A renormalized lower bound for the spin-1 XXZ chain with rhombic anisotropy and a Dzyaloshinskii–Moriya term

Each site n ∈ ℤ has a spin Sₙ of length 1 (ħ = 1), and

H = Σₙ [SˣₙSˣₙ₊₁ + SʸₙSʸₙ₊₁ + 1.5 SᶻₙSᶻₙ₊₁ − [(Sˣₙ)² − (Sʸₙ)²] + 0.25 (SᶻₙSˣₙ₊₁ − SˣₙSᶻₙ₊₁)].

Bound the ground-state energy per site, e, by consistent marginals that a matrix-product tensor compresses.

Bounds are rounded outwards (lower ones down, upper ones up). Gaps come from the printed numbers.

Turning every second spin by π about y makes the summand −SˣₙSˣₙ₊₁ + SʸₙSʸₙ₊₁ − 1.5 SᶻₙSᶻₙ₊₁ − (Sˣₙ)² + (Sʸₙ)² − 0.25 SᶻₙSˣₙ₊₁ + 0.25 SˣₙSᶻₙ₊₁, and all below is in that frame. Take the matrix-product state with A(+) = [[6, 0], [0, 1]], A(0) = [[0, 3], [3, 0]] and A(−) = [[1, 0], [0, 2]]. On the entries 11, 12, 22 of a symmetric M, its transfer map M → ΣAMAᵀ is [[37, 0, 9], [0, 17, 0], [9, 0, 5]], with leading eigenvalue 21 + √337 ≈ 39.36. Contracting with the fixed point [[0.792, 0], [0, 0.208]] (shown rounded) on both sides gives ⟨SˣₙSˣₙ₊₁⟩ = 0.3296, ⟨SʸₙSʸₙ₊₁⟩ = −0.1505, ⟨SᶻₙSᶻₙ₊₁⟩ = 0.7404, ⟨(Sˣₙ)²⟩ = 0.7020, ⟨(Sʸₙ)²⟩ = 0.4101, ⟨SᶻₙSˣₙ₊₁⟩ = 0.0000 and ⟨SˣₙSᶻₙ₊₁⟩ = 0.0000, so e ≤ −1.8826. Bond dimension χ = 48 gives e ≤ −1.9523. The best product state found has −1.6667, which puts the correlation energy at about 0.2856. Gaps to −1.9523, in brackets below, are fractions of that.

Minimizing the energy over density matrices of a window whose left and right marginals agree gives e ≥ −2.571 on 2 sites (217%), −2.137 on 3 (65%), −2.058 on 4 (37%) and −2.016 on 5 (22%), the last in 7 s.

Beyond four sites, keep only ω = (1⊗W⊗1)ρ(1⊗W⊗1)ᵀ, of side 9χ², where W sends the inner spins to the product of their matrices: ++ → [[36, 0], [0, 1]], +0 → [[0, 18], [3, 0]], +− → [[6, 0], [0, 2]], 0+ → [[0, 3], [18, 0]], 00 → [[9, 0], [0, 9]], 0− → [[0, 6], [3, 0]], −+ → [[6, 0], [0, 2]], −0 → [[0, 3], [6, 0]], −− → [[1, 0], [0, 4]], and so on. If R and L multiply in one more spin's matrix on the right and on the left, the next length's ω′ ⪰ 0 has tr_right ω′ = (1⊗R)ω(1⊗R)ᵀ and tr_left ω′ = (L⊗1)ω(L⊗1)ᵀ. The true state meets all these conditions whatever the tensor, so each entry below is a lower bound on e. A column ends when it stalls, closes the gap or grows costly.

sites | side of ρ | the tensor above | a χ = 3 tensor with energy −1.928
6 | 729 | −2.002 (17%), 0.3 s | −1.996 (15%), 2 s
8 | 6561 | −1.991 (14%), 0.4 s | −1.976 (8.3%), 4 s
12 | 3¹² | −1.987 (12%), 0.6 s | −1.964 (4.1%), 9 s
16 | 3¹⁶ | −1.987 (12%), 1 s | −1.9604 (2.8%), 12 s
24 | 3²⁴ | not run | −1.9586 (2.2%), 22 s

Compression leaves a gap of 0.0063 at best in this table, 10 times smaller than the 0.0637 of five full sites. A random χ = 2 tensor gives −2.017 (23%) on 12 sites. Altogether −1.9586 ≤ e ≤ −1.9523. The lower bound comes from the table's entry for 24 sites and χ = 3, and the upper from the state with χ = 48, by separate certificates that are not printed.

uncertified mean, in the turned frame | optimum on 24 sites, χ = 3 | a trial state of large χ
SˣₙSˣₙ₊₁ | 0.5030 | 0.4953
SʸₙSʸₙ₊₁ | −0.1637 | −0.1580
SᶻₙSᶻₙ₊₁ | 0.5335 | 0.5345
(Sˣₙ)² | 0.8099 | 0.8107
(Sʸₙ)² | 0.3698 | 0.3644
SᶻₙSˣₙ₊₁ | 0.1029 | 0.1020
SˣₙSᶻₙ₊₁ | −0.1029 | −0.1020